Density-matrix conditions for a ring of 11 sites with bonds to first and second neighbours in the Hubbard model

The 11 sites have one orbital each, and the 22 bonds are 1–2–…–11, 1–3, 1–10, 1–11, 2–4, 2–11, 3–5, 4–6, 5–7, 6–8, 7–9, 8–10 and 9–11. The Hamiltonian is H = −Σ tᵢⱼhᵢⱼ + U Σ nᵢ↑nᵢ↓, where hᵢⱼ = Σσ (c†ᵢσ cⱼσ + h.c.) hops along a bond. The hopping tᵢⱼ is 0.5 on 1–2, 1–11, 2–3, 3–4, 4–5, 5–6, 6–7, 7–8, 8–9, 9–10 and 10–11, and 1 on the other bonds, with U = 3.

We bound E₀, the lowest energy of this finite lattice model with six electrons and any spin, by minimizing ⟨H⟩ under conditions that every two-electron density matrix obeys. The dual solutions are verified in interval arithmetic.

Bounds are rounded outwards (lower ones down, upper ones up). Gaps, gains and their percentages come from the printed numbers.

The one-electron levels are −3, −1.672 (twice), −0.723 (twice), 0.894 (twice), 0.939 (twice) and 2.061 (twice), so six free electrons close a shell below a gap of 0.949. The best determinant found, which breaks spin symmetry with |n↑ − n↓| up to 0.12, gives E₀ ≤ −10.2344 and a Lanczos vector of spin 0 over 27,225 determinants gives E₀ ≤ −11.0067, a correlation energy of 0.7723.

Averaged over spin rotations and the 22 permutations of the sites that preserve H, the one- and two-electron density matrices have 222 distinct entries, which fix ⟨H⟩ and are tied by ⟨Σnᵢ⟩ = 6 and ⟨c†c(Σnᵢ − 6)⟩ = 0. Condition D asks for ⟨A†A⟩ ≥ 0 for every combination A of products cc, which gives blocks of 66 singlet and 55 triplet pairs. Alone, it lets all 15 electron pairs take the ground state of two electrons with the one-body terms divided by 5. That energy is at least −1.1291 for a singlet and −0.9345 for a triplet, so E₀ ≥ 15×(−1.1291) = −16.9365. This puts 5.59 electrons in one orbital.

Q does the same for c†c†, and G for c†c less a constant, with 121 charge and 121 spin operators. T1 and T2 ask for ⟨A†A + AA†⟩ ≥ 0 with A made of ccc or of c†cc, in which three-electron terms cancel. Here their terms lie on at most two sites or on one of the 44 connected triples. Symmetry splits the blocks further.

conditions | largest block | seconds | E₀ ≥ | gap/correlation energy
DQ | 36 | 0.3 | −11.842 | 108%
DG | 61 | 0.7 | −11.119 | 15%
DQG | 61 | 0.8 | −11.0968 | 12%
DQG + T1 | 99 | 2.1 | −11.0967 | 12%
DQG + T2 terms within a bond | 72 | 1.2 | −11.0968 | 12%
DQG + T2 terms on any two sites | 171 | 2.3 | −11.0948 | 11%
DQG + T1 + T2 | 303 | 18 | −11.0654 | 7.6%

The optima found violate the missing conditions by these lowest eigenvalues, for A with a unit vector of coefficients over distinct products of spin orbitals.

optimum | Q (singlet, triplet) | G (charge, spin) | T1 (spin ½, 3/2) | T2 (spin ½, 3/2)
D | −1.9, −1.9 | −1.1, −11 | −1.6, −1.2 | −4.8, −4.7
DQ | imposed | −0.10, −0.16 | −0.034, ≥ 0 | −0.16, −0.13
DG | −0.073, ≥ 0 | imposed | −0.022, ≥ 0 | −0.030, −0.0039
DQG | imposed | imposed | −0.00014, ≥ 0 | −0.0066, −0.0017
DQG + T1 | imposed | imposed | imposed | −0.0066, −0.0017

A most violated T2 operator at the DQG optimum has 4%, 55% and 41% of its weight on one, two and three sites. Of the 0.0314 that T1 and T2 gain together, T1 alone brings 0.3% and T2 within bonds 0%. Taking one block out of DQG lowers its unrounded bound by 0.469 for D's singlets, 0.246 for G's spin block, 0.030 for G's charge block, 0.023 for D's triplets and 0.022 for Q's singlets, and by under 0.001 for Q's triplets. Some of the uncertified optimal moments compare with the symmetry-averaged trial state's as follows.

moment | DQ | DQG | all five | trial state
⟨n₁↑n₁↓⟩ | 0.009 | 0.028 | 0.030 | 0.033
⟨h₁₂⟩ | 0.907 | 0.876 | 0.879 | 0.893
⟨h₁₃⟩ | 0.649 | 0.656 | 0.657 | 0.654
⟨S₁·S₂⟩ | −0.180 | −0.123 | −0.123 | −0.125
⟨S₁·S₃⟩ | −0.053 | −0.037 | −0.036 | −0.035
natural occupation 2 | 1.890 | 1.851 | 1.858 | 1.891
natural occupation 3 | 1.890 | 1.851 | 1.858 | 1.891
natural occupation 4 | 0.062 | 0.109 | 0.106 | 0.086
natural occupation 5 | 0.062 | 0.109 | 0.106 | 0.086

As U varies, the first three rungs give these lower bounds.

U | best determinant | trial spin | E₀ ≤ | DQ | DG | DQG | last gap/correlation energy
−4 | −16.346 | 0 | −18.041 | −61.589 | −18.363 | −18.359 | 19%
1 | −11.870 | 0 | −11.970 | −12.189 | −11.985 | −11.982 | 12%
2 | −11.051 | 0 | −11.424 | −11.967 | −11.477 | −11.467 | 12%
4 | −9.558 | 0 | −10.684 | −11.763 | −10.867 | −10.831 | 13%
8 | −8.131 | 0 | −9.927 | −11.613 | −10.365 | −10.294 | 20%
16 | −7.280 | 0 | −9.351 | −11.519 | −10.056 | −9.966 | 30%